Rydberg blockade on a 12-site fragment of the body-centred cubic lattice, at detuning Δ = 4

Among 12 atoms, the blockaded pairs are 1–3, 1–4, 2–3, 2–4, 3–5, 3–6, 4–7, 4–8, 5–9, 5–10, 6–9, 6–10, 7–11, 7–12, 8–11, 8–12. No such pair may be doubly excited. In units of half the Rabi frequency, H = −Σ σˣᵢ − Δk on the allowed configurations, where k counts excited atoms and Δ = 4. Bound the lowest energy E₀.

Bounds, including those on Hψ/ψ, ⟨k⟩ and the cliques' levels, are rounded outwards (lower ones down, upper ones up). Widths come from the printed bounds.

Keeping the blockade only inside the cliques {1,3}, {2,4}, {5,10}, {6,9}, {7,12}, {8,11} enlarges the space, which can only lower the energy. Each clique is then a superatom whose drive grows as √size, with lowest level −(4 + √(16 + 4×2))/2 > −4.45, so E₀ ≥ −6×4.45 = −26.7.

Off-diagonal elements are ≤ 0, so E₀ ≥ min Hψ/ψ for any ψ > 0 (Barta). The N(k) configurations with k excitations leave at most F(k) atoms free to be excited. Take ψ = 2.2ᵏ. Then Hψ/ψ (last column) is lowest for an excited set that leaves the most free:
k | N | such a set | its free atoms | F | −k/2.2 − 4k − 2.2F ≥
0 | 1 | {} | {1…12} | 12 | −26.4
1 | 12 | {1} | {2,5…12} | 9 | −24.26
2 | 50 | {1,2} | {5…12} | 8 | −26.51
3 | 90 | {1,2,5} | {6,7,8,11,12} | 5 | −24.37
4 | 78 | {1,2,5,6} | {7,8,11,12} | 4 | −26.62
5 | 32 | {1,2,5,6,7} | {8} | 1 | −24.48
6 | 5 | {1,2,5,6,7,8} | {} | 0 | −26.73
So this ψ gives E₀ ≥ −26.73. From above, ψ = 4.3ᵏ weights the rows by N×18.49ᵏ, mostly k = 4 (3.3%), k = 5 (24.8%) and k = 6 (71.7%). The unrounded weights give ⟨k⟩ ≥ 5.680, so E₀ ≤ −(4 + 2/4.3)⟨k⟩ ≤ −25.36.

Now let ψ be any function of k. Barta gives E₀ ≥ −25.8 if every ratio r(k) = ψ(k+1)/ψ(k) has F(k)r(k) ≤ 25.8 − 4k − k/r(k−1). Rounding each down:
  r(0) = 25.8/12 → 2.15
  r(1) = (25.8 − 4 − 1/2.15)/9 → 2.37
  r(2) = (25.8 − 8 − 2/2.37)/8 → 2.119
  r(3) = (25.8 − 12 − 3/2.119)/5 → 2.476
  r(4) = (25.8 − 16 − 4/2.476)/4 → 2.046
  r(5) = (25.8 − 20 − 5/2.046)/1 → 3.356
and finally 25.8 − 24 − 6/3.356 ≈ 0.012 ≥ 0. This is a tridiagonal eigenproblem with squared off-diagonals (k+1)F(k) = 12, 18, 24, 20, 20, 6. Rayleigh's upper bound replaces F(k) by its mean (k+1)N(k+1)/N(k), giving 12, 2²×50/12 ≈ 16.7, 3²×90/50 ≈ 16.2, 4²×78/90 ≈ 13.9, 5²×32/78 ≈ 10.3, 6²×5/32 ≈ 5.63.

Barta's and Rayleigh's bounds, each optimized separately, with parameters counted after symmetry and widths relative to the 1.4694 that driving provably gains below −24:
  ψ(k), from the two tridiagonal eigenvalues (6 parameters): [−25.7928, −25.3649], 29%
  a factor per excited atom (4 parameters): [−26.6970, −25.4433], 85%
  × a function of k (9 parameters): [−25.7928, −25.4455], 24%
  × a factor per free atom (13 parameters): [−25.4900, −25.4669], 1.6%
  × second-neighbour pair factors (17 parameters): [−25.4734, −25.4669], 0.44%
  eigenvector (all 268 configurations): [−25.4695, −25.4694]

Eigenvectors also give E₀ ≥ −24.0626 at Δ = 3.75 and −26.8866 at 4.25. By concavity in Δ, the ground state's ⟨k⟩ lies between 4(25.4694 − 24.0626) = 5.6272 and 4(26.8866 − 25.4694) = 5.6688. So a measurement finds one of the 5 maximum independent sets with probability ≥ ⟨k⟩ − 5 ≥ 0.6272 (numerically 0.70).